A bulk donor with Weyl spin–orbit coupling

In effective atomic units, H = ½p² + 1.5σ·p − 1/r, with Pauli matrices σ. Enclose E, the lowest level with total angular momentum J = 3/2, in the 3D continuum.

Bounds, including intermediate ones, are rounded outwards (lower ones down, upper ones up), and each ε up to which W ≥ 0 is proved is rounded down. Gaps and percentages come from the printed numbers.

Without the attraction, H₀ has the lowest band ½p² − √((1.5p_x)² + (1.5p_y)² + (1.5p_z)²). Its minimum is at |p| = 1.5, where the energy is E₀ = −1.5²/2 = −1.125.

Absorbing the coupling into a matrix gauge field costs at most (2.25 + 2.25 + 2.25)/2, so the diamagnetic inequality gives E ≥ −0.5 − 3.375 = −3.875. Giving 0.125p² to the attraction puts its lowest level in this sector, n = 2, at −0.125/0.25. Then the band of H₀ − 0.125p² starts at −1.5²/1.5 = −1.5. Together, E ≥ −2.0000. From above, the trial function r e^(−λr) with nℓ = 2p has ⟨H⟩ = 0.5λ² − 0.5λ, and λ = 0.5 gives E ≤ −0.125.

To prove E ≥ ε, show that H − ε has no negative eigenvalue. For a share t of the kinetic energy, write H − ε = [t(p² + λ²)/2 − 1/r] + W. The bracket is diagonal in the Sturmians, which are Coulomb functions with the common exponent λ and ⟨1/r⟩ = 1, here times i^ℓ. Its entries are tλn − 1, with n = radial nodes + ℓ + 1, so only the first few are negative. If W ≥ 0, then W ≥ WP(PWP)⁻¹PW for any projector P (Aronszajn), and with P on a few Sturmians that leaves a finite matrix. For one function φ, with w = ⟨s, Wφ⟩ on each Sturmian s, the determinant changes sign, so that one negative eigenvalue is lifted, if ⟨φ, Wφ⟩ + Σw²/(tλn − 1) < 0. Sturmians left out of a table have w = 0.

Take t = 0.206, λ = 2 and ε = −1.83. Then the band of H₀ − 0.103p² starts at −1.5²/1.588 ≥ −1.41688. That is at least ε + tλ²/2 = −1.418, so W ≥ 0. For the single Sturmian φ with nℓ = 2p,
  Wφ = [3.176/r − 0.17 + 1.5σ·p]φ.
The table has each operator's element between s and φ at λ = 1. By scaling, w is their sum with the weights −0.17/2 = −0.085 and 1.5, plus 3.176 for s = φ.
s (nℓ) | overlap | σ·p | w | tλn − 1 | w²/(tλn − 1)
2p | 2 | 0 | 3.006 | −0.176 | −51.34
3p | −1 | 0 | 0.08500 | 0.236 | 0.03061
3d | 0 | −√5 | −3.354 | 0.236 | 47.67
The last column and ⟨φ, Wφ⟩ = 3.006 add up to −0.63 < 0. That lifts the bracket's only negative entry, so E ≥ −1.83.

A mixture φ = Σ c·s does better, at t = 0.21, λ = 1.8 and ε = −1.771. Then the band of H₀ − 0.105p² starts at −1.5²/1.58 = −225/158. That covers ε + tλ²/2 = −1.4308. With ⟨X⟩ for ⟨s, Xφ⟩ at λ = 1.8,
  w = ⟨s, Wφ⟩ = 1.422·n·c + 0.151⟨1⟩ + 1.5⟨σ·p⟩.
s (nℓ) | c | ⟨1⟩ | ⟨σ·p⟩ | w | tλn − 1 | w²/(tλn − 1)
2p | 6 | 6.6667 | −8.9443 | 4.6542 | −0.244 | −88.777
3p | 0 | −3.3333 | 0 | −0.50333 | 0.134 | 1.8906
3d | 4 | 6.66667 | −13.4164 | −2.0539 | 0.134 | 31.481
4p | 0 | 0 | 2.8284 | 4.2426 | 0.512 | 35.156
4d | 0 | −2.72166 | 0 | −0.41097 | 0.512 | 0.32988
Here Σ cw = 19.71 and the last column sums to −19.92. Their total is negative, so E ≥ −1.771.

Now P takes all Sturmians with n ≤ N. The upper bound is Rayleigh–Ritz's in the same shells, with its own λ, and both are checked in interval arithmetic.
N | functions | λ | t | lower | upper | gap/binding | seconds, given λ
2 | 1 | 1.9 | 0.22 | −1.84 | −0.1 | 3.0 | 0.008
3 | 3 | 1.9 | 0.2 | −1.768 | −1.59 | 0.31 | 0.007
4 | 5 | 1.9 | 0.19 | −1.732 | −1.659 | 0.13 | 0.008
6 | 9 | 1.9 | 0.183 | −1.7094 | −1.7005 | 0.015 | 0.009
8 | 13 | 1.9 | 0.182 | −1.70643 | −1.70545 | 0.0017 | 0.009
11 | 19 | 1.9 | 0.182 | −1.706087 | −1.706059 | 4.8e-5 | 0.009
15 | 27 | 1.9 | 0.182 | −1.70607645 | −1.70607621 | 4.1e-7 | 0.009
λ and t are only roughly tuned in each row, so a row can do worse than an earlier bound. The binding energy obeys 0.58107621 ≤ E₀ − E ≤ 0.58107645, and relative gaps use its lower end. The earlier lower bounds fall short of the best upper one by 373% (diamagnetic inequality), 51% (shared kinetic energy), 21% (one-function projection) and 11% (mixture).

Perturbation theory from −1/8 adds −5.625 (ℓ = 2) at second order. Its total, −5.75, is below the best lower bound by 696% of the binding energy.

At N = 11 and λ = 1.9, a small t leaves more Sturmians with tλn < 1, and a large t makes W ≥ 0 fail sooner:
t | 1/(tλ) | W ≥ 0 is proved up to ε = | lower
0.02 | 26.3 | −1.1841 | none found
0.05 | 10.5 | −1.2745 | −1.7074
0.1 | 5.26 | −1.4305 | −1.706159
0.182 | 2.89 | −1.7039 | −1.706087
0.36 | 1.46 | −2.4077 | −2.408

The best Ritz function's moments (uncertified), with the first trial's in brackets, are ⟨1/r⟩ ≈ 0.728 (0.250), ⟨r⟩ ≈ 1.61 (5.00) and ⟨σ·p⟩ ≈ −1.79 (0). The weights of ℓ = 1 and 2 are 0.5241 and 0.4759.

Other levels, bounded the same way:
sector | level | lower | upper | level − E ≥ | ≤
J = 1/2 | 1 | −2.28215 | −2.28214 | −0.57608 | −0.57606
J = 5/2 | 1 | −1.52211 | −1.52210 | 0.18396 | 0.18398

The sector's lowest level of H + gσ·p is concave in g, and its slope is the mean ⟨σ·p⟩. So the chords between lower bounds at ±g and E ≤ −1.70607621 enclose that mean.
g | lower at g | lower at −g | mean ≥ | ≤
0.4 | −2.49928716 | −1.06730458 | −1.99 | −1.59
0.04 | −1.77843261 | −1.63526489 | −1.809 | −1.770
0.005 | −1.71503649 | −1.69714056 | −1.7921 | −1.7871